Sharing out the kinetic energy in H₇⁶⁺ as a hexagonal pyramid

Nuclei 1–6 (charge 1) are at height z = 0, 2.5 from the z axis, at azimuths 0°, 60°, …, 300°; nucleus 7 (charge 1) is at (0,0,2). They are held fixed. An electron in ℝ³, at distances r₁, …, r₇ from them, has H = −½Δ − 1/r₁ − … − 1/r₇ in atomic units. How well do fragments of fewer than 7 nuclei bound its ground energy E from below?

Bounds are rounded outwards (lower ones down, upper ones up). Gaps, and the percentages of them closed, come from the printed bounds.

The point group C₆v makes the sites within {1–6} equivalent. The distances are
site | to 1 | to 2 | to 3 | to 4 | to 5 | to 6 | to 7
1 | 0 | 2.5 | 4.33 | 5 | 4.33 | 2.5 | 3.20
7 | 3.20 | 3.20 | 3.20 | 3.20 | 3.20 | 3.20 | 0

If H is an average of Hamiltonians with charges on fewer sites, E is at least the average of their ground energies, since H's ground state is a trial state for each of these fragments. If each fragment's weight is shared among its images under C₆v, it's enough to match the total charges 6 on {1–6} and 1 on {7}. Single atoms do best with charge 7 each and the weights 6/7 and 1/7, which gives E ≥ −24.5. For more sites, a search with linear programs picks weights, and charges in steps of 0.5. Beyond pairs it skips some sets of sites, favouring the most spread out. Pairs are certified in spheroidal coordinates, larger fragments by Birman–Schwinger.

With nearest-neighbour pairs:
−½Δ − 3.5/r₁ − 3.5/r₂ (sites 2.5 apart) ≥ −7.55, weight 5/7
−½Δ − 3.5/r₁ − 3.5/r₇ (sites 3.20 apart) ≥ −7.23, weight 2/7
The charges add up: (5/7)(7) + (2/7)(3.5) = 6 on {1–6}; (2/7)(3.5) = 1 on {7}. So E ≥ −(5/7)(7.55) − (2/7)(7.23) ≥ −7.46.

With all pairs:
−½Δ − 3.5/r₁ − 3.5/r₄ (sites 5 apart) ≥ −6.83, weight 5/7
−½Δ − 3.5/r₁ − 3.5/r₇ (sites 3.20 apart) ≥ −7.23, weight 2/7
The charges add up: (5/7)(7) + (2/7)(3.5) = 6 on {1–6}; (2/7)(3.5) = 1 on {7}. So E ≥ −(5/7)(6.83) − (2/7)(7.23) ≥ −6.95.

With triples:
−½Δ − 2/r₁ − 2/r₃ − 2/r₅ (sites 4.33, 4.33, 4.33 apart) ≥ −2.97, weight 1/3
−½Δ − 2.5/r₁ − 2.5/r₃ − 2.5/r₅ ≥ −4.34, weight 4/15
−½Δ − 2.5/r₁ − 2.5/r₄ − 2.5/r₇ (sites 5, 3.20, 3.20 apart) ≥ −4.73, weight 2/5
The charges add up: (1/3)(6) + (4/15)(7.5) + (2/5)(5) = 6 on {1–6}; (2/5)(2.5) = 1 on {7}. So E ≥ −(1/3)(2.97) − (4/15)(4.34) − (2/5)(4.73) ≥ −4.04.

With quadruples:
−½Δ − 1.5/r₁ − 1.5/r₂ − 1.5/r₄ − 1.5/r₅ (sites 2.5, 5, 4.33, 4.33, 5, 2.5 apart) ≥ −2.53, weight 1/2
−½Δ − 2/r₁ − 2/r₃ − 2/r₅ − 2/r₇ (sites 4.33, 4.33, 3.20, 4.33, 3.20, 3.20 apart) ≥ −3.92, weight 1/2
The charges add up: (1/2)(6) + (1/2)(6) = 6 on {1–6}; (1/2)(2) = 1 on {7}. So E ≥ −(1/2)(2.53) − (1/2)(3.92) ≥ −3.23.

All 7 nuclei together, with 17 Sturmian shells each, give −2.6441 ≤ E ≤ −2.6414 in 1.8 s. Gaps are measured from −2.6414.
fragments | site sets tried | lower | gap/(−E) | previous gap closed | added time
atoms | 2 | −24.5 | 828% | – | –
nearest-neighbour pairs | 2 | −7.46 | 182% | 78% | 80 ms
all pairs | 4 | −6.95 | 163% | 11% | 90 ms
triples | 5 | −4.04 | 53% | 68% | 5.6 s
quadruples | 5 | −3.23 | 22% | 58% | 11 s

By weight, the chosen pairs are 4.49 apart, against 3.58 over all 21 pairs. Searching again without one pair and its equivalents takes −6.95 to −8.61 for {1,7} and −7.03 for {1,4}. The pair bound lets each fragment choose its own state, with these uncertified moments:
state | ⟨−½Δ⟩ | ⟨1/r⟩ at 1–6 | ⟨1/r⟩ at 7
{1,4}, charges 3.5, 3.5 | 6.12 | 1.85 | –
{1,7}, charges 3.5, 3.5 | 6.11 | 1.90 | 1.90
all 7 | 0.39 | 0.412 | 0.566
On average they pay 6.12 of kinetic energy for 13.1 of attraction, where the real state pays 0.39 for 3.0.

The nuclei repel by at least 6.259, so the −4.04 from triples, unlike the atoms' bound, puts this geometry above −0.5, the energy of hydrogen and 6 distant bare nuclei.